Second-order perturbation theory made rigorous: a lower bound on the ⁴P energy of Cr²¹⁺

In Cr²¹⁺, N = 3 electrons move around a fixed nucleus of charge Z = 24. In atomic units their nonrelativistic Hamiltonian is H = Σ h_i + Σ 1/r_ij, with h = −½∇² − Z/r and the second sum over the 3 pairs. We bound E, the lowest energy with total spin S = 3/2, orbital angular momentum L = 1 and even parity, in the continuum and not just in a basis set. H conserves those and the z components of S and L, so we fix them all. States and levels of H always mean those of this sector. Working is shown rounded, but the final bounds have been verified in interval arithmetic from the exact integrals. Bounds on E are rounded outwards, and the windows between them come from the printed numbers. Some other working uses unrounded values, so its last digits may not match, and a number printed as zero may only be small.

Shells and pairs
The levels of h are −Z²/2n², which is −288 for the K shell (1s) and −72 for the L shell (2s and 2p). Call everything orthogonal to them external, or X. There h ≥ −Z²/18 = −32.00. All the spins are parallel, so the K shell holds at most one electron. The lowest occupation of the shells is KL², with a one-electron energy of −(3/4)Z² = −432. Its only ⁴P term comes from the configuration 1s 2p². Call it Φ. Here are the hydrogenic pair states ψ, with the mean number of pairs that Φ has in each. The last column is the squared norm of the part of ψ/r₁₂ in which both electrons are external.
pair | number | ⟨r₁₂⟩ | ⟨1/r₁₂⟩ | both external
1s2s ³S | 0 | 0.2609 | 4.510 | –
1s2p ³P° | 2 | 0.2242 | 5.417 | 2.52
2p² ³P | 1 | 0.3008 | 3.938 | 2.08

The upper bound
Summed over the pairs, the repulsion is 2·5.417 + 3.938 = 14.77, so the hydrogenic state has the energy −417.23. With Z − q in place of Z in its orbitals, it has −(3/4)(Z² − q²) + 0.6155(Z − q). That is least at q = 0.410, and gives E ≤ −417.35. Hydrogenic orbitals with the separate charges 23.9 for 1s and 22.9 for 2p give E ≤ −417.50.

Floors under the other states
Bazley's inequality says that 1/r₁₂ ≥ Π(Π r₁₂ Π)⁻¹Π for any projector Π on pair states. For each pair we may choose Π according to where the other electrons are, since that commutes with everything that acts on the pair. Take Π to project on the KL or LL pair states, whichever makes the number of K electrons 1, and Π = 0 if neither does. The resulting Hamiltonian conserves the occupation of the shells. With one K electron, each pair within the K and L shells keeps a repulsion of 1/⟨r₁₂⟩. All other pairs keep nothing.

Each other occupation that occurs in the sector has a floor under its energy.
occupation | one-electron energy ≥ | lowest term | repulsion kept | floor
KLX | −392.00 | 1s 2s ³S | 3.83 | −388.17
KX² | −352.00 | – | 0 | −352.00
L³ | −216.00 | – | 0 | −216.00
L²X | −176.00 | – | 0 | −176.00
LX² | −136.00 | – | 0 | −136.00
The only remaining occupation that symmetry doesn't rule out is X³, with a floor of −96.00.
Φ itself keeps a repulsion of 12.24, for an energy of −419.76. So far, then, E ≥ −419.76.

Treating Φ exactly
We needn't give up any repulsion in Φ. Let μ = ⟨Φ|H|Φ⟩ = −417.23, and let R = (H − μ)Φ be the residual. Divide the states orthogonal to Φ into parts, such that H is at least the operator that equals μ + g_c on part c, and let w_c be the squared norm of R in that part. For a state aΦ + Σ χ_c, completing the square in each χ_c gives
⟨H − μ + x⟩ ≥ x|a|² + Σ [2 Re(a⟨χ_c|R⟩) + (x + g_c)|χ_c|²] ≥ [x − Σ w_c/(x + g_c)]|a|².
So E ≥ μ − x whenever every x + g_c is positive and x ≥ Σ w_c/(x + g_c). This is the Feshbach–Schur, or Löwdin, bound. Each gap g_c is a floor less μ.

Since Φ is an eigenstate of Σ h_i, R is just the part of (Σ 1/r_ij)Φ that is orthogonal to Φ. Its weight in KLX can be estimated from the spherical mean Y(r) of the potential that an outer electron feels from the others. The external part of Y times its orbital has a squared norm of ⟨Y²⟩ less the part within K and L, which is 117.6 − 103.8 = 13.9 for 2p. That adds up to 27.7 over the outer electrons, and with exchange and the other moves it is 17.8. Its whole squared norm is the variance σ² = 27.8, and the lowest gap is g = 29.06. Temple's inequality would give x = σ²/g = 0.957. Our inequality with a single part needs x(x + 29.06) = 27.8, or x = 0.928. But not all of R lies at the lowest floor. With one part for each occupation, x = 0.66:
part | weight w | gap g | w/(x + g)
KLX | 17.8 | 29.06 | 0.60
KX² | 2.08 | 65.23 | 0.03
L³ | 1.06 | 201.2 | 0.01
L²X | 1.86 | 241.2 | 0.01
LX² | 5.05 | 281.2 | 0.02

Step 1
We can divide a part further by the hydrogenic shell n of its external electrons, counting the continuum as n = ∞. Beyond shell n, each has h ≥ −Z²/2(n + 1)². At each step we try separating the next shell wherever we can, as far as n = 4 for one external electron and n = 3 for two.

The Hamiltonian H′ behind the floors discards D = H − H′ ≥ 0, whose mean in Φ is Δ = 14.77 − 12.24 = 2.53. With P = |Φ⟩⟨Φ|, our bound amounts to dropping (1 − P)D(1 − P). If we drop (1 − τP)D(1 − τP) instead, R is multiplied by τ, and Φ loses (1 − τ)²Δ. Writing s = Σ w_c/(x + g_c), the condition becomes x ≥ (1 − τ)²Δ + τ²s, which at the best τ is x ≥ sΔ/(s + Δ).

try | x falls by
separate n = 3 in KLX | 0.12
separate n = 3 in KX² | 0.01
separate n = 3 in L²X | 0.00
separate n = 3 in LX² | 0.00
use the discarded repulsion | 0.14
So we use the discarded repulsion. Then x = 0.53, with s = 0.66.

Step 2
try | x falls by
separate n = 3 in KLX | 0.08
separate n = 3 in KX² | 0.00
separate n = 3 in L²X | 0.00
separate n = 3 in LX² | 0.00
So we separate n = 3 in KLX. Then x = 0.44, with:
part | weight w | gap g | w/(x + g)
KLX with n = 3 for X | 6.26 | 29.06 | 0.21
KLX with n ≥ 4 for X | 11.5 | 43.06 | 0.26

Step 3
The floors don't need any repulsion in Φ. So where Π would put a pair's electron back in the L shell to make KL², we can instead project on pairs with that electron in shell n = 3. The largest eigenvalue of r₁₂ is under 13.62/Z with a K partner and 16.81/Z with an L partner, so that shell's floor in KLX rises by 24(1/13.62 + 1/16.81) = 3.19. But Φ then keeps no repulsion, so Δ grows to 14.77.

try | x falls by
separate n = 4 in KLX | 0.02
separate n = 3 in KX² | 0.00
separate n = 3 in L²X | 0.00
separate n = 3 in LX² | 0.00
let the n = 3 electron of KLX feel the repulsion | −0.06
We keep a try only if it lowers x by at least 0.02, before rounding. Here none does, so we stop.

The proof
Take x = 0.45. The lowest gap of any state is 29.06, so every x + g_c is positive, and Σ w_c/(x + g_c) = 6.2582/29.510 + 11.517/43.510 + 2.0778/65.678 + 1.0605/201.68 + 1.8629/241.68 + 5.0480/281.68 = 0.539. With Δ = 2.528, that makes sΔ/(s + Δ) = 0.444 ≤ x. So E ≥ μ − 0.45, with μ ≥ −417.23.

Result
−417.68 ≤ E ≤ −417.50. The window of 0.18 is 1.2% of the hydrogenic state's repulsion, where Bazley's inequality alone left 2.26. For comparison, we try the hydrogenic states of two other terms, each at its best q. Only 1s 2s 2p ⁴P° comes out below our window. It has a repulsion of 0.5465Z, so with q = 0.364 its energy is at most −418.98. That proves that the lowest ⁴P state lies at least 1.30 above the lowest ⁴P° state.